A dodecomino in the magnetic field B = 2

· ■ ■ ■ · ·
· ■ ■ ■ · ·
■ ■ ■ ■ ■ ■

These unit squares have the origin at the picture's lower left corner. Bound the lowest eigenvalue λ₁ of the continuum (−i∇ − A)², with curl A = B and hard walls.

Bounds, including that on |A|, are rounded outwards (lower ones down, upper ones up). Percentages come from the printed bounds.

The flux is 2×12/2π = 3.82 quanta. Take A = B(−0.8y + 1.1, 0.2x − 0.5).

hull corner | A/B | squared
(0, 0) | (1.1, −0.5) | 1.46
(6, 0) | (1.1, 0.7) | 1.7
(6, 1) | (0.3, 0.7) | 0.58
(4, 3) | (−1.3, 0.3) | 1.78
(1, 3) | (−1.3, −0.3) | 1.78
(0, 1) | (0.3, −0.5) | 0.34

So |A| ≤ 1.34B, and by the triangle inequality no √λₙ moves faster than 1.34 per unit of B. If the bound so carried for level n exceeds Ritz value n − 1, Lehmann–Goerisch restores tight lower bounds below n. Each step thus spends at least one level. At B = 0, where Lehmann–Goerisch starts the chain from Liu's bound on a higher level, 2.1498 ≤ λ₁ ≤ 2.1499. Each row carries one bound to the next field, checks it against the Ritz value below it, and encloses λ₁ there.

at the old B | new B | carried bound | Ritz | λ₁
λ₃₅ ≥ 45.11 | 0.02 | (√45.11 − 0.0268)² ≥ 44.75 | λ₃₄ ≤ 44.07 | 2.149 to 2.150
λ₂₈ ≥ 40.06 | 0.16 | (√40.06 − 0.1876)² ≥ 37.72 | λ₂₇ ≤ 36.77 | 2.153 to 2.154
λ₂₆ ≥ 36.08 | 0.2 | (√36.08 − 0.0536)² ≥ 35.43 | λ₂₅ ≤ 34.73 | 2.155 to 2.156
λ₂₅ ≥ 34.46 | 0.24 | (√34.46 − 0.0536)² ≥ 33.83 | λ₂₄ ≤ 33.29 | 2.158 to 2.159
λ₂₄ ≥ 33.03 | 0.28 | (√33.03 − 0.0536)² ≥ 32.41 | λ₂₃ ≤ 31.55 | 2.161 to 2.162
λ₂₃ ≥ 31.33 | 0.3 | (√31.33 − 0.0268)² ≥ 31.03 | λ₂₂ ≤ 30.54 | 2.162 to 2.164
λ₂₂ ≥ 30.32 | 0.34 | (√30.32 − 0.0536)² ≥ 29.73 | λ₂₁ ≤ 29.10 | 2.166 to 2.167
λ₂₀ ≥ 28.41 | 0.38 | (√28.41 − 0.0536)² ≥ 27.84 | λ₁₉ ≤ 27.30 | 2.170 to 2.171
λ₁₉ ≥ 27.15 | 0.48 | (√27.15 − 0.134)² ≥ 25.77 | λ₁₈ ≤ 25.57 | 2.183 to 2.184
λ₁₈ ≥ 25.35 | 0.52 | (√25.35 − 0.0536)² ≥ 24.81 | λ₁₇ ≤ 24.59 | 2.189 to 2.190
λ₁₇ ≥ 24.47 | 0.64 | (√24.47 − 0.1608)² ≥ 22.90 | λ₁₆ ≤ 22.55 | 2.209 to 2.210
λ₁₆ ≥ 22.48 | 0.74 | (√22.48 − 0.134)² ≥ 21.22 | λ₁₅ ≤ 21.07 | 2.229 to 2.230
λ₁₅ ≥ 20.97 | 0.86 | (√20.97 − 0.1608)² ≥ 19.52 | λ₁₄ ≤ 19.38 | 2.257 to 2.258
λ₁₃ ≥ 19.13 | 0.92 | (√19.13 − 0.0804)² ≥ 18.43 | λ₁₂ ≤ 18.27 | 2.272 to 2.273
λ₁₂ ≥ 18.23 | 1.06 | (√18.23 − 0.1876)² ≥ 16.66 | λ₁₁ ≤ 16.55 | 2.312 to 2.313
λ₁₁ ≥ 16.48 | 1.18 | (√16.48 − 0.1608)² ≥ 15.20 | λ₁₀ ≤ 15.10 | 2.350 to 2.351
λ₁₀ ≥ 15.03 | 1.3 | (√15.03 − 0.1608)² ≥ 13.80 | λ₉ ≤ 13.63 | 2.392 to 2.393
λ₉ ≥ 13.60 | 1.38 | (√13.60 − 0.1072)² ≥ 12.82 | λ₈ ≤ 12.70 | 2.423 to 2.424
λ₈ ≥ 12.66 | 1.48 | (√12.66 − 0.134)² ≥ 11.72 | λ₇ ≤ 11.60 | 2.463 to 2.464
λ₇ ≥ 11.57 | 1.52 | (√11.57 − 0.0536)² ≥ 11.20 | λ₆ ≤ 11.00 | 2.480 to 2.481
λ₆ ≥ 10.98 | 1.64 | (√10.98 − 0.1608)² ≥ 9.940 | λ₅ ≤ 9.689 | 2.532 to 2.533
λ₅ ≥ 9.651 | 1.88 | (√9.651 − 0.3216)² ≥ 7.756 | λ₄ ≤ 7.666 | 2.648 to 2.650
λ₄ ≥ 7.652 | 2 | (√7.652 − 0.1608)² ≥ 6.788 | λ₃ ≤ 6.518 | 2.71211 to 2.71219

After 23 steps with 1136 quintic functions (14 s), 2.71211 ≤ λ₁ ≤ 2.71219, a width of 0.014% of the magnetic shift, which is about 2.71219 − 2.1498 = 0.56239. Also 4.275 ≤ λ₂ ≤ 4.276 and 6.507 ≤ λ₃ ≤ 6.518. The Landau bound λ₁ ≥ B reaches 74% of λ₁, and the diamagnetic bound, which is the field-free 2.1498, reaches 79%. Uncertified, the field-free state has the position covariance C ≈ [0.311, −9×10⁻⁵; −9×10⁻⁵, 0.300], so its shift B² det C/tr C ≈ 0.611 in the best linear gauge is 1.09 times the true one.